13 strictly correlated dipoles in a power-law dot with a Gaussian core

In the continuous plane, 13 dipoles have a density ρ that is the sum of a part ∝ exp(−r²), holding 4, and a part ∝ (1 + r²/36)⁻⁵, holding 9. Pairs at distance d repel with w = 1/d³. V is the least mean repulsion of any plan, a joint distribution of the 13 positions with density ρ.

Bounds on V are rounded outwards (lower ones down, upper ones up), and percentages come from the printed numbers unless stated otherwise.

A first bound uses only ∫r²ρ = 4·1 + 9·12 = 112. As Σ_{i<j} d² = 13Σ|r_i|² − |Σr_i|², the mean d² of the 78 pairs is at most (1/6)·112 ≈ 18.7, and since w is falling and convex in d², V is at least 78 times w at that d²: V ≥ 0.96.

Upper bounds. The mean number N(r) within r is 1, 2, … at r = 0.467, 0.695, 0.903, 1.12, 1.36, 1.65, 1.99, 2.39, 2.85, 3.37, 4.05, 5.13. Cut ρ into 2600 thin annuli of equal weight, deal them into 200 equally likely configurations, optimize each one's angles and rotate it at random. Placing dipoles at N(r) = t, 1 + t, 2 + t, … for 0 < t < 1 gives V ≤ 12.5945, the zigzag t, 2 − t, 2 + t, 4 − t, 4 + t, … gives 12.0264, and annealing the deal gives 11.8288 (11 s).

Lower bounds. Suppose w ≥ g = u(r) + u(r′) + Σ_{l≤L} K_l(r, r′) cos lθ at all radii and mutual angles θ, where each kernel K_l is positive semidefinite. Summed over all pairs and self-pairs, its term is a sum of squared multipole moments, which average at least those of ρ (zero for l > 0). So V ≥ 12∫ρu + ½∬ρρK₀ − ½Σ∫ρK_l(r, r). A semidefinite program finds g in 20 radial splines, and interval arithmetic checks it everywhere, lowering it slightly where needed. Gaps to the best plan are relative to its repulsion:
L | unknowns | V ≥ | gap | time | g at r = r′ = 1.8
0 | 210 | 5.4657 | 54% | 5 s | 0.0214
1 | 420 | 9.4840 | 20% | 11 s | 0.0575 + 0.0566 cos θ
2 | 630 | 11.1440 | 5.8% | 14 s | 0.1030 + 0.1297 cos θ + 0.0482 cos 2θ
3 | 840 | 11.7236 | 0.89% | 17 s | 0.1453 + 0.1974 cos θ + 0.0977 cos 2θ + 0.0291 cos 3θ
4 | 1050 | 11.8025 | 0.22% | 17 s | 0.1724 + 0.2418 cos θ + 0.1294 cos 2θ + 0.0527 cos 3θ + 0.0135 cos 4θ
6 | 1470 | 11.8069 | 0.19% | 29 s | 0.1759 + 0.2482 cos θ + 0.1349 cos 2θ + 0.0570 cos 3θ + 0.0161 cos 4θ + 0.0017 cos 5θ + 0.0005 cos 6θ
8 | 1890 | 11.8106 | 0.15% | 55 s | 0.1751 + 0.2460 cos θ + 0.1330 cos 2θ + 0.0562 cos 3θ + 0.0159 cos 4θ + 0.0020 cos 5θ + 0.0009 cos 6θ + 0.0009 cos 7θ + 0.0008 cos 8θ
12 | 2730 | 11.8114 | 0.15% | 100 s | 0.1749 + 0.2456 cos θ + 0.1318 cos 2θ + 0.0555 cos 3θ + 0.0160 cos 4θ + 0.0018 cos 5θ + 0.0011 cos 6θ + 0.0013 cos 7θ + 0.0016 cos 8θ + 0.0006 cos 9θ
Terms of g under 0.00005 in size are left out.

So 11.8114 ≤ V ≤ 11.8288. What follows is uncertified. In the best plan, multipole fluctuations account for 5% of the unrounded gap (l = 0), 7% (l = 1), 2% (l = 2), 3% (l = 3), 2% (l = 4), 4% (l = 5) and 2% (l = 7). The rest is any other l, w − g on the plan's pairs, and discretization.

The bound's derivative approximates the Kantorovich potential v = δV/δρ; a trap −v would balance the repulsion. The last three columns are averages over the best plan, for a dipole at r and for the count within r:
r | N(r) | ρ | v − v(7.6) | outward force | distance to nearest neighbour | count's variance
0.2 | 0.20 | 1.5 | 9.25 | 3.8 | 0.91 | 0.2
0.36 | 0.61 | 1.4 | 8.45 | 6.0 | 0.89 | 0.2
0.68 | 1.93 | 1.1 | 6.26 | 7.1 | 0.91 | 0.5
0.95 | 3.23 | 0.80 | 4.49 | 5.9 | 0.97 | 0.2
1.2 | 4.36 | 0.56 | 3.22 | 4.3 | 1.1 | 0.6
1.6 | 5.85 | 0.32 | 1.91 | 2.4 | 1.3 | 0.1
2.1 | 7.28 | 0.19 | 1.05 | 1.2 | 1.6 | 0.7
2.6 | 8.47 | 0.14 | 0.620 | 0.61 | 1.9 | 0.2
3.2 | 9.69 | 0.091 | 0.355 | 0.32 | 2.2 | 0.4
4.1 | 11.06 | 0.047 | 0.165 | 0.14 | 2.7 | 0.3
5.9 | 12.40 | 0.011 | 0.0362 | 0.035 | 4.0 | 0.5
7.6 | 12.80 | 0.0027 | 0 | 0.013 | 5.4 | 0.2

How closely the rounded series for g follow w at r = r′ = 1.8 (rounded and not yet lowered, they can slightly exceed it):
θ | w | L = 1 | L = 2 | L = 4 | L = 12
15° | 9.6383 | 0.1122 | 0.2700 | 0.5620 | 0.5724
30° | 1.2362 | 0.1065 | 0.2394 | 0.4398 | 0.4409
45° | 0.3824 | 0.0975 | 0.1947 | 0.2926 | 0.2950
60° | 0.1715 | 0.0858 | 0.1438 | 0.1692 | 0.1696
75° | 0.0950 | 0.0721 | 0.0948 | 0.0924 | 0.0932
90° | 0.0606 | 0.0575 | 0.0548 | 0.0565 | 0.0596
105° | 0.0429 | 0.0429 | 0.0277 | 0.0418 | 0.0427
120° | 0.0330 | 0.0292 | 0.0141 | 0.0328 | 0.0331
150° | 0.0238 | 0.0085 | 0.0148 | 0.0209 | 0.0209
180° | 0.0214 | 0.0009 | 0.0215 | 0.0208 | 0.0206

Each program's dual is a relaxed pair distribution. In any plan 13 + 2⟨Σ_{i<j} cos lθ⟩ is a mean square, but these distributions need to keep it nonnegative only for l ≤ L:
l | L = 1 | L = 2 | L = 4 | L = 12 | plan
1 | 0.3 | 0.9 | 0.1 | 0.2 | 0.5
2 | −133 | 0.8 | 2.0 | 2.1 | 2.4
3 | 45 | −107 | 1.2 | 1.1 | 1.1
4 | 141 | 63 | 8 | 8 | 6
5 | −35 | 9 | −25 | 6 | 8
6 | −86 | 90 | 64 | 41 | 69